Exactly solvable pieces for the SU(4) Heisenberg model on the rectangular lattice, J = (1, 3/4)

SU(4) spins, each with four colours, sit on the infinite rectangular lattice (a square lattice of coupled chains). Its 2D cell has one site (A), and A(1,0) is A shifted by (1,0) cells. Each cell's two bonds form two symmetry classes:
class 1, J₁ = 1: A–A(1,0) (making chains)
class 2, J₂ = 3/4: A–A(0,1) (making chains)
H = Σ J Pᵢⱼ counts each bond once, and Pᵢⱼ swaps two sites' colours. Bound the ground-state energy per site, e.

Decimal bounds are rounded outwards (lower ones down, upper ones up). Gaps and percentages come from the printed numbers.

Let pₖ be the mean of ⟨P⟩ over class k. The classes have 1 and 1 bonds per site, so e = p₁ + (3/4)p₂. An operator inequality on a small piece, averaged over its symmetry copies, constrains p₁ and p₂ in any state. Minimizing e under such constraints gives a lower bound. A piece's sites are numbered as listed. The sum C of all swaps within a set equals Σ (column − row) over the boxes of its Young diagram, which has at most four rows, and subsets' diagrams combine by the Littlewood–Richardson rule. Diagrams are given by row lengths, in the order of the C terms.

Single bonds allow −1 ≤ p₁, p₂ ≤ 1, so e ≥ −7/4, with the optimum p = (−1, −1).

Stars.
(a) On the four-arm star {A, A(1,0), A(−1,0), A(0,1), A(0,−1)}, P₁₂+P₁₃+P₁₄+P₁₅ = C(1…5) − C(2…5) has minimum −3, at [2,1³] [2,1,1] (C = −5, −2), and next −2, for example at [2,2,1] [2,2] (C = −2, 0). Its bonds 1–2, 1–3 (class 1) and 1–4, 1–5 (class 2) give 2p₁ + 2p₂ ≥ −3, which the last optimum's −4 violates.
By p₁ ≥ −1 and (a), e = (1/4)p₁ + (3/8)(2p₁ + 2p₂) ≥ −1/4 − 9/8 = −11/8, now at p = (−1, −1/2).

Complete multipartite pieces gain nothing, as p = (−1, −1/2) still satisfies the one inequality kept for these pieces: 2p₁ + 2p₂ ≥ −4, from equal weights on the square {A, A(1,1), A(1,0), A(0,1)} (opposite corners first).

Trial states give upper bounds.
A group of n sites, antisymmetrized in n colours, has P = −1 inside. Between groups of n and m sites with s colours in common, ⟨P⟩ = s/(nm).
Colour {A, A(1,0)} with 1,2 and {A(0,1), A(1,1)} with 3,4, and repeat by (2,1) and (0,2). Then p₁ = (2 × (−1) + 2 × 0)/4 = −1/2 and p₂ = 0, so e ≤ −1/2 = −0.5.
Colour {A, A(−1,0), A(0,1), A(−1,1)} with 1,2,3,4, and repeat by (2,0) and (0,2). Then p₁ = (2 × (−1) + 2 × 1/4)/4 = −3/8 and p₂ = (2 × (−1) + 2 × 1/4)/4 = −3/8, so e ≤ −21/32 = −0.65625.
Random colours have e = 7/16, and the second state gains 35/32 on that.

Each row keeps the pieces above it, except in the last column. Gaps run from the exact fractions above to the −21/32 of the second state, relative to that gain.
pieces added | inequalities kept for these pieces (the strongest for each left side) | e ≥ | gap | e ≥ from these and single bonds
single bonds | 4 | −1.7500 | 100% | −1.7500
stars | 5 | −1.3750 | 66% | −1.3750
complete multipartite pieces | 1 | −1.3750 | 66% | −1.7500
Of the inequalities kept in all rows together, four aren't printed above, as no bound in the table needs them.

So −1.3750 ≤ e ≤ −0.6562. The second state leaves slack 5/8 in p₁ ≥ −1 and 3/2 in (a). Multiplied by 1/4 and 3/8, that is 22% and 78% of the gap of 23/32. With e ≤ −21/32, single bonds and the lettered inequalities force p₁ ≤ 0.094; p₂ ≤ 0.459.

Varying J₂ alone needs no new inequality. The bound is then a broken line:
J₂ | optimal p | e ≥
0 to 1 | (−1, −1/2) | −1 − (1/2)J₂
1 to 2 | (−1/2, −1) | −1/2 − J₂